Temple's bound for an excited level of the bare nuclei of BeH₂ with one electron, BeH₂⁵⁺

Nuclei 1–3, of charges 1, 4, 1, are fixed on the z axis at 0, 2.5 and 5. An electron in ℝ³, at distances r₁, r₂, r₃ from them, has H = −½Δ − 1/r₁ − 4/r₂ − 1/r₃ in atomic units. We enclose the lowest level E of symmetry σu from a trial function's mean ⟨H⟩ and variance σ².

Bounds are rounded outwards (lower ones down, upper ones up), and gaps come from the printed numbers. Each basis's ⟨H⟩ and Eckart's numerator are rounded up, and ρ and Eckart's denominator down.

The point group D∞h makes the sites within {1,3} equivalent. The distances, which the sums use unrounded, are
site | to 1 | to 2 | to 3 | others' charge/distance, summed
1 | 0 | 2.5 | 5 | 1.80
2 | 2.5 | 0 | 2.5 | 0.800

All trial functions below have E's symmetry. If ρ is at most the next level of that symmetry, then ⟨(H−E)(H−ρ)⟩ ≥ 0, so E ≥ ⟨H⟩ − σ²/(ρ − ⟨H⟩) once ⟨H⟩ < ρ. Birman–Schwinger with N Sturmian shells on each of the 3 sites and a bounded tail certifies these floors under the first three such levels:
N | lowest | second | third | time
2 | −3.67 | −3.46 | −2.35 | 10 ms
4 | −3.09 | −2.24 | −1.47 | 9 ms
6 | −2.96 | −2.03 | −1.29 | 10 ms
8 | −2.94 | −1.97 | −1.26 | 10 ms
12 | −2.93 | −1.95 | −1.25 | 30 ms
20 | −2.918 | −1.938 | −1.239 | 0.1 s
So take ρ = −1.94.

As a first trial function u, add up
10e^(−0.4rᵢ²) + 5e^(−2rᵢ²) + 4e^(−12rᵢ²) for i = 1, and its negative for i = 3.
With T = −½Δ and V = T − H, normalized u has ⟨T⟩ = 0.758, ⟨V⟩ = 2.984, ‖Tu‖² = 1.668, 2⟨Tu,Vu⟩ = 6.634 and ⟨V²⟩ = 10.412. So ⟨H⟩ is in [−2.227, −2.226] and σ² = ‖Hu‖² − ⟨H⟩² ≈ 1.668 − 6.634 + 10.412 − 4.957, from unrounded integrals, is at most 0.489, which gives E ≥ −2.227 − 0.489/0.286 ≥ −3.94.

Now give each site Gaussians with exponents 0.04×2.5ʲ, j = 0–32 for s, 0–16 for p, 0–7 for d and 2–5 for f, and keep their combinations of that symmetry; the interval integrals take 1.3 s. Temple uses the Ritz vector, and Lehmann's bound is Temple's maximized over the basis, which grows in j or in angular momentum, whichever gives the smaller σ². The split is the percentage of σ² within 0.06 of a site, from 0.06 to 0.6, and beyond 0.6 (uncertified).
basis | size | ⟨H⟩ | σ² ≤ | split | Temple | Lehmann | its gap/(−E)
s, j≤4 | 5 | −2.221 | 0.647 | 23/32/45 | −4.53 | −4.39 | 74%
s, j≤7 | 8 | −2.232 | 0.428 | 28/10/62 | −3.70 | −3.63 | 48%
sp, j≤7 | 24 | −2.9156 | 0.0516 | 53/36/11 | −2.969 | −2.959 | 1.5%
sp, j≤11 | 36 | −2.91570 | 0.00961 | 36/4/60 | −2.9256 | −2.9210 | 0.18%
sp, j≤16 | 51 | −2.91570 | 0.00655 | 7/5/88 | −2.9225 | −2.9208 | 0.17%
spd, j≤16 | 59 | −2.91647 | 0.00381 | 12/11/77 | −2.9204 | −2.9192 | 0.094%
spdf, j≤16 | 67 | −2.916863 | 0.000773 | 49/13/38 | −2.91766 | −2.91741 | 0.019%
spdf, j≤21 | 72 | −2.916863 | 0.000466 | 14/22/64 | −2.91735 | −2.91718 | 0.011%
spdf, j≤26 | 77 | −2.916863 | 0.000433 | 8/23/69 | −2.91731 | −2.91714 | 0.0095%
spdf, j≤32 | 83 | −2.916863 | 0.000431 | 7/24/69 | −2.91731 | −2.91714 | 0.0095%
In the last row Temple's bound is 0.000431/0.977 ≈ 0.00044 under ⟨H⟩, and beats the Sturmian floor −2.918.

Raising the top exponent from 24 to 954 divides σ² by 5.4 and lifts Temple's bound by 0.043, while the unrounded ⟨H⟩ moves by 0.0001. In the row sp, j≤11, Lehmann's vector cuts Temple's error, measured from −2.916863, 2.1-fold although only 89% of it is the wanted state; 11% is the last row's second Ritz state, at −1.94.

Leaving out some of the 83 functions moves the two unrounded bounds as follows:
left out | ⟨H⟩ rises by | Lehmann falls by
j>11 | 1.6×10⁻⁷ | 0.00083
exponents up to 0.1 | 2.6×10⁻⁶ | 1.1×10⁻⁵
p | 0.57 | 0.15
d | 6.7×10⁻⁵ | 0.00049
f | 0.00039 | 0.0019
those on {1,3} | 0.012 | 0.0073
those on {2} | 0.24 | 0.011

The second level's floor from N = 2, −3.46, is under E itself and can't serve as ρ. With ρ = −2.24 from N = 4, Temple's last gap would be 0.00064 in place of 0.00044. Lehmann's method with two levels under ρ = −1.24 gives E ≥ −2.91702. Its floor for the second level of this symmetry, with the second Ritz value, puts that level in [−1.93545, −1.93526], which is [0.98141, 0.98176] above E. By Eckart's inequality, at most (⟨H⟩ − E)/(ρ − E) ≤ 0.00016/0.977 ≤ 0.00017 of the last Ritz vector's squared norm lies outside the true state. Altogether −2.91702 ≤ E ≤ −2.916863.